Hydrogen in a lens-shaped cavity and an electric field

Hard paraboloids keep an electron to r + z < 2 and r − z < 8, with H = −½∇² − 1/r − 0.2z, in atomic units. Enclose E, the lowest level with L_z = 2, in the 3D continuum.

Bounds are rounded outwards (lower ones down, upper ones up), as are the least and greatest ratios before they are added. Gaps come from the printed numbers.

The cavity runs from z = −4 to 1, so the free atom gives E ≥ −1/18 − 0.2.

With ξ = r + z, η = r − z and ψ = (x + iy)² f(ξ)g(η), r(H − ε)ψ/ψ = α(ξ) + β(η) − 1, where
  αf = −ξf″ − 3f′ + (−0.05ξ² − ½εξ)f,
  βg = −ηg″ − 3g′ + (0.05η² − ½εη)g.
For positive f and g that vanish at the wall, min α + min β ≥ 1 proves E ≥ ε, and max α + max β ≤ 1 proves E ≤ ε, since (H − ε)ψ/ψ then has one sign (Barta). Put ξ = 2t in f and η = 8t in g, with derivatives in t from now on. When a quotient's numerator and denominator are expanded in t^j(1 − t)^(n − j), it is a weighted mean of the ratios of their coefficients.

At ε = 1.5:
  αf = −½t f″ − 1.5f′ − (1.5t + 0.2t²)f, and a finite α needs f″(1) = −3f′(1),
  f = (1 − t)(6 − 5t + t²) = 6 − 11t + 6t² − t³,
  α = (16.5 − 16.5t + 6.3t² − ½t³ − 0.2t⁴)/(6 − 5t + t²),
  with ratios 16.5/6 ≈ 2.750, 49.5/19 ≈ 2.605, 55.8/22 ≈ 2.536, 28.6/11 ≈ 2.600, 5.6/2 ≈ 2.800.
  βg = −0.125t g″ − 0.375g′ − (6t − 3.2t²)g, and a finite β needs g″(1) = −3g′(1),
  g = (1 − t)(2 + 6t − 9t² + 3t³) = 2 + 4t − 15t² + 12t³ − 3t⁴,
  β = (−1.5 + 1.5t − 38.6t² + 73.2t³ − 46.8t⁴ + 9.6t⁵)/(2 + 6t − 9t² + 3t³),
  with ratios −1.5/2 ≈ −0.750, −6/16 ≈ −0.375, −47.6/35 ≈ −1.360, −48.6/32 ≈ −1.519, −17.7/13 ≈ −1.362, −2.6/2 ≈ −1.300.
Since 2.53 − 1.52 > 1, E ≥ 1.5.

At ε = 1.9:
  αf = −½t f″ − 1.5f′ − (1.9t + 0.2t²)f,
  f = (1 − t)(6 − 5t + t²) = 6 − 11t + 6t² − t³,
  α = (16.5 − 18.9t + 8.3t² − 0.9t³ − 0.2t⁴)/(6 − 5t + t²),
  with ratios 16.5/6 ≈ 2.7500, 47.1/19 ≈ 2.4789, 50.6/22 ≈ 2.3000, 25/11 ≈ 2.2727, 4.8/2 ≈ 2.4000.
  βg = −0.125t g″ − 0.375g′ − (7.6t − 3.2t²)g,
  g = (1 − t)(1 + 6t + 11t² − 19t³ + 2t⁴ + 3t⁵) = 1 + 5t + 5t² − 30t³ + 21t⁴ + t⁵ − 3t⁶,
  β = (−1.875 − 14.475t + 6.975t² − 78.025t³ + 161.6t⁴ − 76t⁵ − 16.4t⁶ + 9.6t⁷)/(1 + 6t + 11t² − 19t³ + 2t⁴ + 3t⁵),
  with ratios −1.875/1 ≈ −1.8750, −27.6/13 ≈ −2.1231, −119.25/68 ≈ −1.7537, −325.9/161 ≈ −2.0242, −435.875/191 ≈ −2.2821, −246.1/116 ≈ −2.1216, −60.8/34 ≈ −1.7882, −8.6/4 ≈ −2.1500.
Since 2.750 − 1.753 < 1, E ≤ 1.9.

Polynomials fitted to flatten α and β do better, and are checked exactly. Numerical solutions guide the fits and each ε. The ranges are taken at ε ≈ E, and gaps are relative to the rise 1.73 above the free level. Degree 2 gave no enclosure.
degree | range of α | range of β | lower | upper | relative gap | seconds
3 | 0.25 | 1.2 | 1.59 | 2.18 | 0.34 | 0.09
4 | 0.038 | 0.75 | 1.54 | 1.96 | 0.24 | 0.2
6 | 2.0e-4 | 0.071 | 1.657 | 1.689 | 0.018 | 0.2
8 | 5.9e-7 | 0.0028 | 1.6702 | 1.6714 | 6.9e-4 | 0.2
11 | 1.3e-10 | 2.6e-5 | 1.670785 | 1.670796 | 6.4e-6 | 0.2
15 | 3.8e-14 | 4.1e-9 | 1.6707908626 | 1.6707908643 | 9.8e-10 | 0.2
α and β approach the separation constants 2.554 and −1.554 (uncertified).

Varying the coefficient of z:
coefficient of z | lower | upper
0.2 | 0.855055 | 0.855056
0 | 1.277200 | 1.277201
−0.2 | 1.670790 | 1.670791
−0.4 | 2.031072 | 2.031074
E is concave in that coefficient, so at −0.2 the chords give −1.97 ≤ ⟨z⟩ ≤ −1.80.